Onsager's bound for 40 line charges in a quartic trap

40 classical line charges (or point vortices) move in a plane, each of charge q = 1. A pair at distance r has the energy −qq′ ln r, and the trap gives each particle ρ⁴/4 − 2ρ²/2, where ρ is its distance from the centre. Enclose the lowest energy E₀.

Bounds are rounded outwards (lower ones down, upper ones up). Gaps come from the printed bounds.

Onsager's idea is to smear each charge over a disc of radius a. By Newton's theorem that can only lower the repulsions, and it adds the self-energy q²(1/8 − ½ ln a). The result is a charged fluid, whose energy is convex in its density, so it can't lie below the fluid's equilibrium.

Averaging over the disc takes ρ² to ρ² + (1/2)a² and ρ⁴ to ρ⁴ + 2a²ρ² + (1/3)a⁴. With a = 0.34 (the best in a scan by steps of 0.01), a disc in the well W = ρ⁴/4 − 2.1156ρ²/2 thus has the true trap energy minus 0.060027. In equilibrium Gauss's law puts the charge y = ρW′ = ρ⁴ − 2.1156ρ² within ρ, so the fluid runs from ρ = 1.4545 to R = 2.73317, where y = 40. Its energy ∫ (−y ln ρ + W) dy is the rise of 0.1875ρ⁸ − 1.2341ρ⁶ + 1.67841ρ⁴ between them, less 800 ln R, which is −640.855 with the unrounded edges and coefficients. Correcting 40 trap energies, and removing 40 self-energies of 0.66440, gives E₀ ≥ −665.030. These other radii do worse:
a | coefficient of ρ²/2 | inner edge | outer edge | self-energy | lower bound
0.04 | −2.0016 | 1.415 | 2.721 | 1.7344 | −697.90
0.14 | −2.0196 | 1.421 | 2.723 | 1.1081 | −674.42
0.24 | −2.0576 | 1.434 | 2.727 | 0.8386 | −666.95
0.44 | −2.1936 | 1.481 | 2.741 | 0.5355 | −666.67
0.54 | −2.2916 | 1.514 | 2.752 | 0.4331 | −671.11
0.74 | −2.5476 | 1.596 | 2.779 | 0.2756 | −687.08

The best of 300 numerical descents gives −665.030 ≤ E₀ ≤ −664.204. Its particles lie at these ρ:
fluid | crystal | 2a | median distance to the nearest particle
1.45–2.73 | 13 at 1.91–1.92, 27 at 2.46–2.52 | 0.68 | 0.57

Overlapping discs account for 5.8% of the gap (uncertified, from unrounded values): 45 pairs within 0.68, the closest at 0.55. The rest is the smeared crystal's energy above the fluid's. Relative to Σq² = 40, the gap is 2.1%.